Classical spins with off-diagonal terms on the checkerboard lattice, with J₁, Γ₁, J₂ and J₂′

The infinite checkerboard lattice consists of the integer points (x, y) with x + y odd, with metric R² = x² + y². Only symmetries that also keep the grid of points with x and y both even count. Each site has a classical unit vector S in three dimensions, and each pair of class 1 has the energy J₁ S·S′ − Γ₁ n_αn_β(S_αS′_β + S_βS′_α), each pair of class 2 has the energy J₂ S·S′ and each pair of class 2′ has the energy J₂′ S·S′. For the separation (x, y) from S to S′, n is the shortest integer vector along (x, y, 0), and α, β are the axes on which n is not zero.

class | R² | example | pairs per site
1 | 2 | (1,0) to (0,1) | 2
2 | 4 | (−1,0) to (1,0) | 1
2′ | 4 | (0,1) to (2,1) | 1

Bound the ground-state energy per site, E₀, for (J₁, Γ₁, J₂, J₂′) = (2, −2, 1, −1), (−5, −6, 2, −1), (2, 4, −1, 2) and (−1, −1, 1, −1).

Lower bounds given as decimals are rounded down. Gaps come from the printed bounds.

The Luttinger–Tisza method relaxes |S| = 1 on every site to ⟨|S|²⟩ = 1 on average. The energy is then a quadratic form in Fourier modes, so E₀ ≥ min λ(k), where λ is the lowest eigenvalue of Λ = ½ Σ M e^(ik·r), summed over the separations r from one sublattice to another, with M the matrix of a bond S·MS′. Here k·r = ux + vy, and the sublattices are those of (0,1) and (1,0). The nonzero upper entries are
Λ(1x,1x) = Λ(1y,1y) = Λ(1z,1z) = J₂ cos 2v + J₂′ cos 2u
Λ(1x,2x) = Λ(1y,2y) = Λ(1z,2z) = 2J₁ cos u cos v
Λ(1x,2y) = Λ(1y,2x) = 2Γ₁ sin u sin v
Λ(2x,2x) = Λ(2y,2y) = Λ(2z,2z) = J₂ cos 2u + J₂′ cos 2v

Symmetric points of the zone, with some exact eigenvalues, are:
k₁ = (0°, 0°): J₂ + J₂′ − 2J₁ (×3), 2J₁ + J₂ + J₂′ (×3)
k₂ = (90°, 0°): J₂ − J₂′ (×3), J₂′ − J₂ (×3)
k₃ = (90°, 90°): −2Γ₁ − J₂ − J₂′ (×2), −J₂ − J₂′ (×2), 2Γ₁ − J₂ − J₂′ (×2)

For (2, −2, 1, −1), the largest singular value of M is 4 in class 1, 1 in class 2 and 1 in class 2′, so term by term E₀ ≥ −2·4 − 1 − 1 = −10.
In floating point, λ = −4, −2, −4 at the symmetric points. The least found is −4, at k₁ and k₃. A grid of N steps along each reciprocal period misses at most B(2π/N)²/8, where B sums bounds on Λ's second derivatives in those phases. With B = 6, the grids N = 8, 64, 8192 (refined only where needed, in interval arithmetic) each have the least λ = −4, and so prove E₀ ≥ −4.47, −4.0073, −4.0001, in 10 s.
Collinear spins with periods (2,0), (0,2), pointing along [0,−1,0] at (1,0); [0,1,0] at (0,1), have energies per site, coupling by coupling, of (−4, 0, 1, −1) and E = −4. So −4.0001 ≤ E₀ ≤ −4. Relative to the size of the upper bound, the gaps were 150% (terms) and 0.0025% (Luttinger–Tisza, all from the grid and rounding).

For (−5, −6, 2, −1), the largest singular value of M is 11 in class 1, 2 in class 2 and 1 in class 2′, so term by term E₀ ≥ −2·11 − 2 − 1 = −25.
Here λ = −9, −3, −13 at the symmetric points. The least found is −13, at k₃. With B = 15, the grids N = 8, 64, 8192 each have the least λ = −13, and so prove E₀ ≥ −14.2, −13.019, −13.0001.
Coplanar spins with periods (2,2), (2,−2), pointing along [0,−1,0] at (1,0); [−1,0,0] at (0,1); [0,1,0] at (3,0); [1,0,0] at (2,1), have energies (0, −12, −2, 1) and E = −13. So −13.0001 ≤ E₀ ≤ −13. The gaps were 92% (terms) and 0.00077% (Luttinger–Tisza, all from the grid and rounding).

For (2, 4, −1, 2), the largest singular value of M is 6 in class 1, 1 in class 2 and 2 in class 2′, so term by term E₀ ≥ −2·6 − 1 − 2 = −15.
Here λ = −3, −3, −9 at the symmetric points. The least found is −9, at k₃. With B = 10, the grids N = 8, 64, 8192 each have the least λ = −9, and so prove E₀ ≥ −9.78, −9.013, −9.0001.
Coplanar spins with periods (2,2), (2,−2), pointing along [0,−1,0] at (1,0); [1,0,0] at (0,1); [0,1,0] at (3,0); [−1,0,0] at (2,1), have energies (0, −8, 1, −2) and E = −9. So −9.0001 ≤ E₀ ≤ −9. The gaps were 67% (terms) and 0.0011% (Luttinger–Tisza, all from the grid and rounding).

For (−1, −1, 1, −1), the largest singular value of M is 2 in class 1, 1 in class 2 and 1 in class 2′, so term by term E₀ ≥ −2·2 − 1 − 1 = −6.
Here λ = −2, −2, −2 at the symmetric points. The least found is −2, at k₁, k₂ and k₃. With B = 4, the grids N = 8, 64, 2048 each have the least λ = −2, and so prove E₀ ≥ −2.31, −2.0049, −2.0001, in 10 s.
Parallel spins along (0,0,−1) have energies (−2, 0, 1, −1) and E = −2. So −2.0001 ≤ E₀ ≤ −2. The gaps were 200% (terms) and 0.0050% (Luttinger–Tisza, all from the grid and rounding).